Self-gravitating matter in 2D: 4 spin-polarized fermions

In the 2D continuum, with ħ = G = m = 1, 4 spin-polarized fermions have H = Σ pᵢ²/2 − Σ 1/rᵢⱼ, with 6 pairs. Bound the lowest energy E at zero total momentum.

Final and intermediate bounds are rounded outwards (lower ones down, upper ones up). Gaps come from the printed bounds.

1. Pairs. Since Σ pᵢ² = Σ (pᵢ − pⱼ)²/4, H is 1/2 of a sum over pairs of −∇² − 2/r, whose lowest even and odd levels are −4 and −4/9. Ignoring the Pauli principle, E ≥ −3·4 = −12.
But all pairs are odd in space, and E ≥ −(1/2)(6·(4/9)) = −4/3 ≥ −1.334.

2. Each particle as a nucleus. Following Lévy-Leblond, H = Σᵢ Σⱼ (pⱼ²/6 − 1/(2rᵢⱼ)) over j ≠ i. For each i the other 3 are independent fermions with levels −3/(8n²), where n = 1/2, 3/2, 5/2, … has 1, 3, 5, … orbitals.
For four choices of i they fill the shells as 1, 2, and Σ 1/n² = 1/(1/4) + 2/(9/4) = 44/9.
So E ≥ −(3/8)·(4·(44/9)) = −22/3 ≥ −7.334.

3. A determinant. Fill the unit oscillator's orbitals, labelled by right and left circular quanta: (0,0) (1,0) (0,1) (1,1) for all spins parallel. The pair distribution follows from the form factors ⟨a|e^(ik·r)|b⟩, quoted without e^(−x/2), where x = k²/2. Each mode contributes the Laguerre polynomial Lₙ(y) on the diagonal, and the squared modulus (m!/n!)y^(n−m)[Lₘ^(n−m)(y)]² between m < n quanta, with y = x/2. The squared form factors between different orbitals are x/2 for (0,0)(1,0), (0,0)(0,1); x²/4 for (0,0)(1,1), (1,0)(0,1); x/2 − x²/2 + x³/8 for (1,0)(1,1), (0,1)(1,1).
The diagonal form factors sum to 4 − 2x + x²/4, whose square is 16 − 16x + 6x² − x³ + x⁴/16.
Exchange removes the sum of all squared moduli, 4 + x² + x⁴/16.
Halving the rest, Σ⟨e^(ik·rᵢⱼ)⟩ = (6 − 8x + 5x²/2 − x³/2)e^(−x). By Fourier transformation, xʲe^(−x) adds to ⟨rˢ⟩ the Gaussian's value times (−s/2)(1 − s/2)…(j − 1 − s/2).
In Σ⟨1/rᵢⱼ⟩ the powers of x count as 1, 1/2, 3/4, 15/8 times √(π/2), which gives (6 − 4 + 15/8 − 15/16)·√(π/2) ≥ 3.6816.
No particle can lose a quantum, so the centre of mass is in its ground state, and the relative motion has the oscillator energy 4 + 3 = 7, half of it kinetic.
The best dilation gives E ≤ −3.6816²/14 ≤ −0.968. Jensen's inequality with Σ⟨rᵢⱼ²⟩ = 28 would have given only −6³/(28·14) ≤ −0.551.

Result: −1.334 ≤ E ≤ −0.968. Relative to the trial state's total binding, 0.968, the gaps are 1140% (pairs), 37.8% (even and odd pairs) and 658% (Lévy-Leblond). As bosons in one Gaussian, the 4 would reach −(6·√(π/2))²/6 ≤ −9.424, so the Pauli principle costs at least 8.09.

Second case. With ħ = G = m = 1, 4 fermions (3 up, 1 down) have H = Σ pᵢ²/2 − Σ 1/rᵢⱼ, with 6 pairs.

1. Pairs. Since Σ pᵢ² = Σ (pᵢ − pⱼ)²/4, H is 1/2 of a sum over pairs of −∇² − 2/r, whose lowest even and odd levels are −4 and −4/9. Ignoring the Pauli principle, E ≥ −3·4 = −12.
The swaps of internal states sum to at least the total content (column − row) of the Young diagram with rows 3, 1, which is 3 − 1 = 2. So on average at least 4 pairs are odd in space, and E ≥ −(1/2)(2·4 + 4·(4/9)) = −44/9 ≥ −4.889.

2. Each particle as a nucleus. Following Lévy-Leblond, H = Σᵢ Σⱼ (pⱼ²/6 − 1/(2rᵢⱼ)) over j ≠ i. For each i the other 3 are independent fermions with levels −3/(8n²), where n = 1/2, 3/2, 5/2, … has 1, 3, 5, … orbitals.
For three choices of i they fill the shells as 2, 1, and Σ 1/n² = 2/(1/4) + 1/(9/4) = 76/9.
For one choice of i they fill the shells as 1, 2, and Σ 1/n² = 1/(1/4) + 2/(9/4) = 44/9.
So E ≥ −(3/8)·(3·(76/9) + 44/9) = −34/3 ≥ −11.334.

3. A determinant. Fill the unit oscillator's orbitals, labelled by right and left circular quanta: (0,0) (1,0) (0,1) for spin up; (0,0) for spin down. The squared form factors between different orbitals are x/2 for (0,0)(1,0), (0,0)(0,1); x²/4 for (1,0)(0,1).
The diagonal form factors sum to 4 − x, whose square is 16 − 8x + x².
Exchange removes the sum of all squared moduli, 3 + x² (spin up) and 1 (spin down).
Halving the rest, Σ⟨e^(ik·rᵢⱼ)⟩ = (6 − 4x)e^(−x).
In Σ⟨1/rᵢⱼ⟩ the powers of x count as 1, 1/2 times √(π/2), which gives (6 − 2)·√(π/2) ≥ 5.0132.
No particle can lose a quantum, so the centre of mass is in its ground state, and the relative motion has the oscillator energy 2 + 3 = 5, half of it kinetic.
The best dilation gives E ≤ −5.0132²/10 ≤ −2.513. Jensen's inequality with Σ⟨rᵢⱼ²⟩ = 20 would have given only −6³/(20·10) = −1.08.

Result: −4.889 ≤ E ≤ −2.513. Relative to the trial state's total binding, 2.513, the gaps are 378% (pairs), 94.5% (even and odd pairs) and 351% (Lévy-Leblond). As bosons in one Gaussian, the 4 would reach −(6·√(π/2))²/6 ≤ −9.424, so the Pauli principle costs at least 4.535.